Free energy of the general five-state clock model on the square lattice with two types of bond

The infinite square lattice has a site at each integer (x,y). Sites that differ by (1,0) share a bond of type 1, and those that differ by (0,1) share a bond of type 2. Each site has an arrow at 0 to 4 times 72°. δᵢⱼ is 1 for parallel arrows, aᵢⱼ is 1 for arrows 72° apart, and both are otherwise 0. The Boltzmann weight has a factor (3/2)^δᵢⱼ for each bond of type 1, 4^δᵢⱼ for each bond of type 2 and 2^aᵢⱼ for each bond. Bound κ = lim Z^(1/N), where Z sums these weights on a rectangle of N sites with free boundaries. The free energy per site is −kT ln κ.

Bounds are rounded outwards (lower ones down, upper ones up), and the gaps between them come from the printed numbers.

Let λₙ and μₙ be the growth factors of Z per row on an open strip and on a cylinder, with rows of n sites along x. Building Z column by column instead uses a matrix S that is symmetric, because the weights are mirror symmetric. Rayleigh's principle for S, with half of a strip as trial vector, gives κ^(n−m) ≥ λₙ/λₘ for odd m < n, and tr Sⁿ gives κⁿ ≤ μₙ for even n (Calkin–Wilf).

Each growth factor is the top eigenvalue of a transfer matrix T. Rows equivalent under spatial symmetry, exchanging 1 with 4 and 2 with 3 or exchanging 0 with 1 and 2 with 4 form one class. Entry (i, j) sums the weights of all rows of class j that can follow one of class i.

Strip of 1, on 0 alone: λ₁ = 10.
Strip of 2, on 00, 01, 02: 2T = [78 168 64; 63 168 74; 48 148 94] maps (56, 55, 52) to (16936, 16616, 15716), so 16616/55 ≤ 2λ₂ ≤ 16936/56. Numerically, λ₂ ≈ 151.10.
Cylinder of 2, joined both ways round, on 00, 01, 02: 4T = [234 672 128; 189 672 148; 144 592 188] maps (35, 34, 31) to (35006, 34051, 30996), so 30996/31 ≤ 4μ₂ ≤ 34051/34. Numerically, μ₂ ≈ 250.25.
Strip of 3, on 000, 001, 002, 010, 012, 013, 014, 020, 024: 4T = [738 2640 816 1760 1152 896 1152 272 224; 495 2484 918 1456 1328 1072 1208 256 248; 306 1836 1194 1024 1456 1440 1176 248 280; 495 2184 768 1856 1088 992 1328 356 288; 324 1992 1092 1088 1760 1424 1120 224 256; 252 1608 1080 992 1424 1608 1224 280 332; 324 1812 882 1328 1120 1224 1440 364 356; 306 1536 744 1424 896 1120 1456 548 440; 252 1488 840 1152 1024 1328 1424 440 472], so λ₃ ≈ 2283.8.
Cylinder of 3, on 000, 001, 002, 012, 013: 8T = [2214 15840 2448 6912 2688; 1485 14304 2604 7488 3136; 918 10416 3132 7616 4000; 972 11232 2856 8000 3872; 756 9408 3000 7744 4544] maps (39, 37, 33, 34, 32) to (1074234, 1028039, 911494, 943644, 885284), so 1074234/39 ≤ 8μ₃ ≤ 1028039/37. Numerically, μ₃ ≈ 3466.9.

Each eigenvalue lies between a Rayleigh quotient and the largest ratio (Tv)ᵢ/vᵢ of a positive vector (Collatz–Wielandt), and what follows uses those enclosures unrounded, or the exact values. The table takes the best m, and gives the least gap so far in ln κ over the estimated entropy, Δ ≈ 1.40 per site. The time at n = 5 includes finding μ₅.
n | m | κ ≥ | κ ≤ | gap/Δ | time
2 | 1 | 15.1103 | 15.8194 | 3.3% | <0.01 s
3 | 1 | 15.1123 | – | 3.3% | <0.01 s
4 | 3 | 15.1146 | 15.1301 | 0.073% | 0.02 s
5 | 3 | 15.1146 | – | 0.073% | 0.1 s
6 | 5 | 15.11464 | 15.11525 | 0.0029% | 0.6 s
7 | 5 | 15.11464 | – | 0.0029% | 0.6 s
8 | 7 | 15.114642 | 15.114675 | 0.00016% | 24 s

Strips and cylinders with rows along y give 15.11 ≤ κ ≤ 15.29 up to n = 4.

Altogether 2.7156639 ≤ ln κ ≤ 2.7156662. With all weights raised to the powers 1 ∓ 0.005, μ₈ gives κ ≤ 15.015843 and κ ≤ 15.214327. As ln κ is convex in that power, chords to κ ≥ 15.114642 bound its slope, the mean log weight per site: 1.3116 ≤ ⟨ln w⟩ ≤ 1.3148. So the entropy has 1.4008 ≤ ln κ − ⟨ln w⟩ ≤ 1.4041.